# Ruling out fractional charges with products of consecutive integers: one C–F σ bond and three lone pairs of formyl fluoride

Formyl fluoride (CHFO, SMILES O=CF). It lies in the xy plane. Bond lengths in Å: C–F 1.34. We keep 8 electrons in 5 atom-centred combinations of RHF/6-31G orbitals, and freeze the other 16. They are 1 = sp(C→F), 2 = sp(F→C), 3 = p(O), 4 = p(F), 5 = pz(F). Only h_pp and the Coulomb integrals (pp|qq) are kept, with the mean field of the other repulsion integrals included in h.

H = Σ h_pq E_pq + ½ Σ (pq|rs) (E_pq E_rs − δ_qr E_ps), where E_pq = a†_p↑ a_q↑ + a†_p↓ a_q↓. It is defined by these rounded integrals, in millihartree, with h_pq = h_qp and (pq|rs) = (qp|rs) = (rs|pq). Any others are zero.
h11 = −3625, h22 = −5891, h33 = −2849, h44 = −5187, h55 = −5143
(11|11) = 758, (11|22) = 550, (11|33) = 368, (11|44) = 443, (11|55) = 448, (22|22) = 1157, (22|33) = 261, (22|44) = 880, (22|55) = 865, (33|33) = 797, (33|44) = 241, (33|55) = 242, (44|44) = 895, (44|55) = 792, (55|55) = 862

Proved bounds with decimals are rounded down, and the gaps between bounds come from the printed numbers. Means, estimates and other approximate numbers below are rounded one at a time, so a list of them can miss its exact total in the last digit, and one that shows as zero may just be small. The bounds and gains that are used to compare choices come from unrounded coefficients, so a proof with rounded ones can differ from them. Choices that are combined are tuned again together, so their gains do not simply add.

With no hopping, H depends only on the occupations n_p, which are 0, 1 or 2 and add up to 8:
H = Σ h_pp n_p + ½ Σ (pp|pp) n_p (n_p − 1) + Σ_{p<q} (pp|qq) n_p n_q.
Its lowest value E belongs to the best way of assigning whole electrons to the atoms' orbitals. Finding that is hard in general, and a lower bound that is to stay tight as a real molecule's bonds are pulled apart has to solve a problem of this type. The aim is to prove which assignment is best without listing them all.

## Letting the occupations be any real numbers

Eliminate n5 with the total, and complete the square in each of the others. The weights are all positive, and the constant that is left gives E ≥ −21413.4. All the squares vanish when every orbital has the same potential, as in electronegativity equalization, which happens at
n ≈ (0.57, 2.27, 1.86, 1.51, 1.78).

## A good assignment

Rounding these so as to keep their total gives the occupations 12212, with the energy −21289. Now try moving one electron at a time.
From 12212, the best moves change the energy by −16 for 1 → 4, 149 for 2 → 4, 173 for 3 → 4 and 12 for 5 → 4. Take 1 → 4.
From 02222, the best moves change the energy by 165 for 2 → 1, 189 for 3 → 1, 16 for 4 → 1 and 28 for 5 → 1. None of them lowers it, so E ≤ −21305.

## Using that they are integers

Any sum q of occupations, with signs, is an integer, so (q − k)(q − k − 1) ≥ 0 for every integer k. Products of any two of the n_p and 2 − n_p are nonnegative too. We may subtract positive multiples of these from H, so long as its quadratic part stays positive, and complete the squares again. A product can help only if it is negative where the bound is now reached. And if the proof is to be exact, the product must be zero for the best assignment.

So in each round we use the unrounded occupations to evaluate (q − k)(q − k − 1) for every short sum q, with the k that makes it lowest, and every product of two of the n_p and 2 − n_p. Each table below has up to ten of the negative ones, picked to favour those that are short, strongly negative, and zero for our assignment. Rounding their tuned multiples can make the quadratic part negative, so we try five choices of safety margin and number of decimals, and keep the first whose bound rounds up to the highest integer.

## Round 1

With sums of up to three occupations, there are 110 products to choose from.

| product | its value there | gain, if it alone is added (computed) |
| --- | --- | --- |
| (n2 − 2)(n2 − 3) | −0.20 | 9 |
| (n3 − 1)(n3 − 2) | −0.12 | 8 |
| (n4 − 1)(n4 − 2) | −0.25 | 17 |
| (n5 − 1)(n5 − 2) | −0.17 | 3 |
| n1 (n1 − 1) | −0.24 | 40 |
| n2 (2 − n2) | −0.61 | 9 |
| n3 (2 − n2) | −0.50 | 9 |
| (n1 + n3 − 2)(n1 + n3 − 3) | −0.25 | 60 |
| (n3 + n4 − 3)(n3 + n4 − 4) | −0.23 | 9 |
| (n3 + n5 − 3)(n3 + n5 − 4) | −0.23 | 8 |

Each of these is zero for 02222.

Tuning all the multiples together, and leaving out those that add little, subtract
75.8(n2 − 2)(n2 − 3) + 83.1(n3 − 1)(n3 − 2) + 15.8(n5 − 1)(n5 − 2) + 88 n1 (n1 − 1) + 230.1(n1 + n3 − 2)(n1 + n3 − 3) + 49.2(n3 + n4 − 3)(n3 + n4 − 4)
Completing the squares exactly then gives E ≥ −21305.2.

## Result

Every assignment has an integer energy, so the bound can be rounded up. That proves that E = −21305 exactly for this Hamiltonian, and that no assignment is better than 02222. Letting the occupations be any real numbers made the first bound too low by about 108 millihartree.

# The same method for one C–F σ bond and three lone pairs of formyl fluoride with its C–F bond stretched to 1.55 Å

Formyl fluoride (CHFO, SMILES O=CF), with its C–F bond stretched from 1.34 to 1.55 Å. It lies in the xy plane. We keep 8 electrons in 5 atom-centred combinations of RHF/6-31G orbitals, and freeze the other 16. They are 1 = sp(C→F), 2 = sp(F→C), 3 = p(O), 4 = p(F), 5 = pz(F). Only h_pp and the Coulomb integrals (pp|qq) are kept, with the mean field of the other repulsion integrals included in h.

H = Σ h_pq E_pq + ½ Σ (pq|rs) (E_pq E_rs − δ_qr E_ps), where E_pq = a†_p↑ a_q↑ + a†_p↓ a_q↓. It is defined by these rounded integrals, in millihartree, with h_pq = h_qp and (pq|rs) = (qp|rs) = (rs|pq). Any others are zero.
h11 = −3322, h22 = −5465, h33 = −2755, h44 = −5029, h55 = −5003
(11|11) = 735, (11|22) = 469, (11|33) = 367, (11|44) = 391, (11|55) = 393, (22|22) = 1044, (22|33) = 239, (22|44) = 844, (22|55) = 836, (33|33) = 810, (33|44) = 222, (33|55) = 222, (44|44) = 889, (44|55) = 794, (55|55) = 872

With no hopping, H depends only on the occupations n_p, which are 0, 1 or 2 and add up to 8:
H = Σ h_pp n_p + ½ Σ (pp|pp) n_p (n_p − 1) + Σ_{p<q} (pp|qq) n_p n_q.
Its lowest value E belongs to the best way of assigning whole electrons to the atoms' orbitals.

## Letting the occupations be any real numbers

Eliminate n5 with the total, and complete the square in each of the others. The weights are all positive, and the constant that is left gives E ≥ −20417.3. All the squares vanish when every orbital has the same potential, as in electronegativity equalization, which happens at
n ≈ (0.73, 2.13, 1.80, 1.62, 1.73).

## A good assignment

Rounding these so as to keep their total gives the occupations 12212, with the energy −20314. Now try moving one electron at a time.
From 12212, the best moves change the energy by 53 for 1 → 4, 85 for 2 → 4, 183 for 3 → 4 and 5 for 5 → 4. None of them lowers it, so E ≤ −20314.

## Round 1

With sums of up to three occupations, there are 110 products to choose from.

| product | its value there | gain, if it alone is added (computed) |
| --- | --- | --- |
| (n2 − 2)(n2 − 3) | −0.11 | 2 |
| (n3 − 1)(n3 − 2) | −0.16 | 15 |
| (n4 − 1)(n4 − 2) | −0.24 | 10 |
| (n5 − 1)(n5 − 2) | −0.20 | 5 |
| n1 (n1 − 1) | −0.20 | 17 |
| (n1 + n3 − 2)(n1 + n3 − 3) | −0.25 | 80 |
| (n1 + n4 − 2)(n1 + n4 − 3) | −0.23 | 7 |
| (n1 + n5 − 2)(n1 + n5 − 3) | −0.25 | 12 |
| (n3 + n4 − 3)(n3 + n4 − 4) | −0.24 | 11 |
| (n3 + n5 − 3)(n3 + n5 − 4) | −0.25 | 14 |

Each of these is zero for 12212.

Tuning all the multiples together, and leaving out those that add little, subtract
69(n3 − 1)(n3 − 2) + 39(n4 − 1)(n4 − 2) + 42(n5 − 1)(n5 − 2) + 330(n1 + n3 − 2)(n1 + n3 − 3)
Completing the squares exactly then gives E ≥ −20314.1.

## Result

Every assignment has an integer energy, so the bound can be rounded up. That proves that E = −20314 exactly for this Hamiltonian, and that no assignment is better than 12212. Letting the occupations be any real numbers made the first bound too low by about 103 millihartree.

# The same method for 8 electrons in 5 orbitals of formyl fluoride with its C–F bond stretched to 3.20 Å

Formyl fluoride (CHFO, SMILES O=CF), with its C–F bond stretched from 1.34 to 3.20 Å. It lies in the xy plane. Bond lengths in Å: O–C 1.17. We keep 8 electrons in 5 atom-centred combinations of RHF/6-31G orbitals, and freeze the other 16. They are 1 = p(C→F), 2 = p(F→C), 3 = p(O), 4 = p(F), 5 = pz(F). Only h_pp and the Coulomb integrals (pp|qq) are kept, with the mean field of the other repulsion integrals included in h.

H = Σ h_pq E_pq + ½ Σ (pq|rs) (E_pq E_rs − δ_qr E_ps), where E_pq = a†_p↑ a_q↑ + a†_p↓ a_q↓. It is defined by these rounded integrals, in millihartree, with h_pq = h_qp and (pq|rs) = (qp|rs) = (rs|pq). Any others are zero.
h11 = −2104, h22 = −4375, h33 = −2238, h44 = −4529, h55 = −4529
(11|11) = 650, (11|22) = 199, (11|33) = 369, (11|44) = 180, (11|55) = 180, (22|22) = 803, (22|33) = 148, (22|44) = 759, (22|55) = 760, (33|33) = 834, (33|44) = 134, (33|55) = 133, (44|44) = 885, (44|55) = 798, (55|55) = 886

With no hopping, H depends only on the occupations n_p, which are 0, 1 or 2 and add up to 8:
H = Σ h_pp n_p + ½ Σ (pp|pp) n_p (n_p − 1) + Σ_{p<q} (pp|qq) n_p n_q.
Its lowest value E belongs to the best way of assigning whole electrons to the atoms' orbitals.

## Letting the occupations be any real numbers

Eliminate n5 with the total, and complete the square in each of the others. The weights are all positive, and the constant that is left gives E ≥ −17313.9. All the squares vanish when every orbital has the same potential, as in electronegativity equalization, which happens at
n ≈ (0.99, 1.63, 1.64, 1.88, 1.87).

## A good assignment

Rounding these so as to keep their total gives the occupations 11222, with the energy −17215. Now try moving one electron at a time.
From 11222, the best moves change the energy by 187 for 3 → 1, 166 for 3 → 2, 43 for 4 → 2 and 42 for 5 → 2. None of them lowers it, so E ≤ −17215.

## Round 1

With sums of up to three occupations, there are 110 products to choose from.

| product | its value there | gain, if it alone is added (computed) |
| --- | --- | --- |
| (n2 − 1)(n2 − 2) | −0.23 | 8 |
| (n3 − 1)(n3 − 2) | −0.23 | 46 |
| (n4 − 1)(n4 − 2) | −0.10 | 1 |
| (n5 − 1)(n5 − 2) | −0.12 | 1 |
| (n1 + n2 − 2)(n1 + n2 − 3) | −0.24 | 8 |
| (n1 + n3 − 2)(n1 + n3 − 3) | −0.23 | 69 |
| (n2 + n4 − 3)(n2 + n4 − 4) | −0.25 | 14 |
| (n2 + n5 − 3)(n2 + n5 − 4) | −0.25 | 14 |
| (n3 + n4 − 3)(n3 + n4 − 4) | −0.25 | 13 |
| (n3 + n5 − 3)(n3 + n5 − 4) | −0.25 | 14 |

Each of these is zero for 11222.

Tuning all the multiples together, and leaving out those that add little, subtract
168(n3 − 1)(n3 − 2) + 40(n5 − 1)(n5 − 2) + 297(n1 + n3 − 2)(n1 + n3 − 3) + 21(n2 + n5 − 3)(n2 + n5 − 4) + 17(n3 + n4 − 3)(n3 + n4 − 4)
Completing the squares exactly then gives E ≥ −17215.7.

## Result

Every assignment has an integer energy, so the bound can be rounded up. That proves that E = −17215 exactly for this Hamiltonian, and that no assignment is better than 11222. Letting the occupations be any real numbers made the first bound too low by about 99 millihartree.

# The same method for 6 electrons in 5 orbitals of aniline with its H8–N–C2–C3 dihedral at 0°

Aniline (C₆H₇N, SMILES Nc1ccccc1, with its heavy atoms numbered from the left), turned about its N–C2 bond so that the dihedral H8–N–C2–C3 is 0° (from 22°). Bond lengths in Å: N–C2 1.38; N–H9 1.01. We keep 6 electrons in 5 atom-centred combinations of RHF/6-31G orbitals, and freeze the other 44. They are 1 = sp(N→C2), 2 = sp(C2→N), 3 = sp(N→H9), 4 = s(H9), 5 = sp(N). Only h_pp and the Coulomb integrals (pp|qq) are kept, with the mean field of the other repulsion integrals included in h.

H = Σ h_pq E_pq + ½ Σ (pq|rs) (E_pq E_rs − δ_qr E_ps), where E_pq = a†_p↑ a_q↑ + a†_p↓ a_q↓. It is defined by these rounded integrals, in units of 10 millihartree, with h_pq = h_qp and (pq|rs) = (qp|rs) = (rs|pq). Any others are zero.
h11 = −376, h22 = −249, h33 = −376, h44 = −235, h55 = −329
(11|11) = 96, (11|22) = 55, (11|33) = 75, (11|44) = 40, (11|55) = 66, (22|22) = 83, (22|33) = 41, (22|44) = 28, (22|55) = 40, (33|33) = 94, (33|44) = 52, (33|55) = 65, (44|44) = 80, (44|55) = 38, (55|55) = 65

With no hopping, H depends only on the occupations n_p, which are 0, 1 or 2 and add up to 6:
H = Σ h_pp n_p + ½ Σ (pp|pp) n_p (n_p − 1) + Σ_{p<q} (pp|qq) n_p n_q.
Its lowest value E belongs to the best way of assigning whole electrons to the atoms' orbitals.

## Letting the occupations be any real numbers

Eliminate n5 with the total, and complete the square in each of the others. The weights are all positive, and the constant that is left gives E ≥ −1128.76. All the squares vanish when every orbital has the same potential, as in electronegativity equalization, which happens at
n ≈ (1.10, 0.78, 1.46, 0.61, 2.05).

## A good assignment

Rounding these so as to keep their total gives the occupations 11112, with the energy −1120. Now try moving one electron at a time.
From 11112, the best moves change the energy by 12 for 2 → 1, 3 for 4 → 3, 11 for 5 → 1 and 6 for 5 → 3. None of them lowers it, so E ≤ −1120.

## Round 1

With sums of up to three occupations, there are 110 products to choose from.

| product | its value there | gain, if it alone is added (computed) |
| --- | --- | --- |
| (n3 − 1)(n3 − 2) | −0.25 | 2.4 |
| n2 (n2 − 1) | −0.17 | 1.4 |
| n4 (n4 − 1) | −0.24 | 4.3 |
| (n1 + n3 − 2)(n1 + n3 − 3) | −0.25 | 1.7 |
| (n1 − n4)(n1 − n4 − 1) | −0.25 | 2.3 |
| (n2 + n4 − 1)(n2 + n4 − 2) | −0.24 | 3.0 |
| (n3 + n5 − 3)(n3 + n5 − 4) | −0.25 | 2.0 |
| (n3 − n5 + 1)(n3 − n5) | −0.24 | 0.5 |
| (n4 + n5 − 2)(n4 + n5 − 3) | −0.22 | 0.9 |
| (n4 − n5 + 2)(n4 − n5 + 1) | −0.25 | 1.0 |

Each of these is zero for 11112.

Tuning all the multiples together, and leaving out those that add little, subtract
8(n3 − 1)(n3 − 2) + 7 n2 (n2 − 1) + 8 n4 (n4 − 1) + 4(n1 − n4)(n1 − n4 − 1) + 12(n2 + n4 − 1)(n2 + n4 − 2)
Completing the squares exactly then gives E ≥ −1120.10.

## Result

Every assignment has an integer energy, so the bound can be rounded up. That proves that E = −1120 exactly for this Hamiltonian, and that no assignment is better than 11112. Letting the occupations be any real numbers made the first bound too low by about 88 millihartree.

# The same method for 8 electrons in 6 orbitals of maleimide

Maleimide (C₄H₃NO₂, SMILES O=C1C=CC(=O)N1, with its heavy atoms numbered from the left). It lies in the yz plane. Bond lengths in Å: O1–C2 1.20; C2–N 1.38. We keep 8 electrons in 6 atom-centred combinations of RHF/6-31G orbitals, and freeze the other 42. They are 1 = sp(O1→C2), 2 = sp(C2→O1), 3 = sp(C2→N), 4 = sp(N→C2), 5 = p(O1), 6 = px(N). Only h_pp and the Coulomb integrals (pp|qq) are kept, with the mean field of the other repulsion integrals included in h.

H = Σ h_pq E_pq + ½ Σ (pq|rs) (E_pq E_rs − δ_qr E_ps), where E_pq = a†_p↑ a_q↑ + a†_p↓ a_q↓. It is defined by these rounded integrals, in units of 5 millihartree, with h_pq = h_qp and (pq|rs) = (qp|rs) = (rs|pq). Any others are zero.
h11 = −876, h22 = −734, h33 = −733, h44 = −759, h55 = −731, h66 = −647
(11|11) = 227, (11|22) = 123, (11|33) = 88, (11|44) = 57, (11|55) = 161, (11|66) = 50, (22|22) = 161, (22|33) = 132, (22|44) = 77, (22|55) = 94, (22|66) = 63, (33|33) = 164, (33|44) = 109, (33|55) = 73, (33|66) = 82, (44|44) = 191, (44|55) = 51, (44|66) = 129, (55|55) = 155, (55|66) = 45, (66|66) = 118

With no hopping, H depends only on the occupations n_p, which are 0, 1 or 2 and add up to 8:
H = Σ h_pp n_p + ½ Σ (pp|pp) n_p (n_p − 1) + Σ_{p<q} (pp|qq) n_p n_q.
Its lowest value E belongs to the best way of assigning whole electrons to the atoms' orbitals.

## Letting the occupations be any real numbers

Eliminate n6 with the total, and complete the square in each of the others. The weights are all positive, and the constant that is left gives E ≥ −3446.04. All the squares vanish when every orbital has the same potential, as in electronegativity equalization, which happens at
n ≈ (1.94, 0.49, 0.88, 1.16, 1.25, 2.29).

## A good assignment

Rounding these so as to keep their total gives the occupations 211112, with the energy −3426. Now try moving one electron at a time.
From 211112, the best moves change the energy by 13 for 1 → 5, 12 for 2 → 3, 19 for 2 → 5 and 11 for 3 → 4. None of them lowers it, so E ≤ −3426.

## Round 1

With sums of up to four occupations, there are 302 products to choose from.

| product | its value there | gain, if it alone is added (computed) |
| --- | --- | --- |
| (n4 − 1)(n4 − 2) | −0.13 | 0.6 |
| (n5 − 1)(n5 − 2) | −0.19 | 1.4 |
| (n6 − 2)(n6 − 3) | −0.21 | 1.5 |
| n1 (2 − n6) | −0.56 | 1.5 |
| n2 (n2 − 1) | −0.25 | 4.6 |
| n6 (2 − n6) | −0.66 | 1.5 |
| (n1 + n2 − 2)(n1 + n2 − 3) | −0.24 | 3.0 |
| (n4 + n5 − 2)(n4 + n5 − 3) | −0.24 | 1.7 |
| (n4 + n6 − 3)(n4 + n6 − 4) | −0.25 | 9.7 |
| (n5 + n6 − 3)(n5 + n6 − 4) | −0.25 | 2.7 |

Each of these is zero for 211112.

Tuning all the multiples together, and leaving out those that add little, subtract
3.3(n5 − 1)(n5 − 2) + 16.6 n2 (n2 − 1) + 2.2(n1 + n2 − 2)(n1 + n2 − 3) + 8.2(n4 + n5 − 2)(n4 + n5 − 3) + 42.5(n4 + n6 − 3)(n4 + n6 − 4) + 8.7(n5 + n6 − 3)(n5 + n6 − 4)
Completing the squares exactly then gives E ≥ −3427.48.

## Round 2

With the best multiples the quadratic part becomes flat in some directions, so the bound is now reached on a whole line or plane, and what matters is a product's mean over a distribution there. The distribution that the products so far can't rule out has means and variances of about
(2.21, 0.20, 1.47, 0.99, 1.10, 2.03) and (0.01, 0.16, 0.07, 0.02, 0.09, 0.05).

| product | its mean there | gain, if it alone is added (computed) |
| --- | --- | --- |
| (n1 − 2)(n1 − 3) | −0.16 | 0.3 |
| (n3 − 1)(n3 − 2) | −0.18 | 0.2 |
| n1 (2 − n1) | −0.48 | 0.5 |
| n6 (2 − n1) | −0.44 | 0.6 |
| (n1 + n3 − 3)(n1 + n3 − 4) | −0.19 | 0.2 |
| (n1 + n5 − 3)(n1 + n5 − 4) | −0.18 | 0.8 |
| (n2 + n3 − 1)(n2 + n3 − 2) | −0.20 | 1.2 |
| (n2 + n5 − 1)(n2 + n5 − 2) | −0.17 | 0.2 |
| (n3 + n4 − 2)(n3 + n4 − 3) | −0.20 | 0.2 |
| (n3 − n5)(n3 − n5 − 1) | −0.23 | 0.2 |

Each of these is zero for 211112.

Tuning all the multiples together, and leaving out those that add little, subtract in all
15 n2 (n2 − 1) + 3(n1 + n2 − 2)(n1 + n2 − 3) + 8(n4 + n5 − 2)(n4 + n5 − 3) + 41(n4 + n6 − 3)(n4 + n6 − 4) + 5(n5 + n6 − 3)(n5 + n6 − 4) + 6(n1 + n5 − 3)(n1 + n5 − 4) + 8(n2 + n3 − 1)(n2 + n3 − 2)
Completing the squares exactly then gives E ≥ −3426.06.

## Result

Every assignment has an integer energy, so the bound can be rounded up. That proves that E = −3426 exactly for this Hamiltonian, and that no assignment is better than 211112. Letting the occupations be any real numbers made the first bound too low by about 100 millihartree.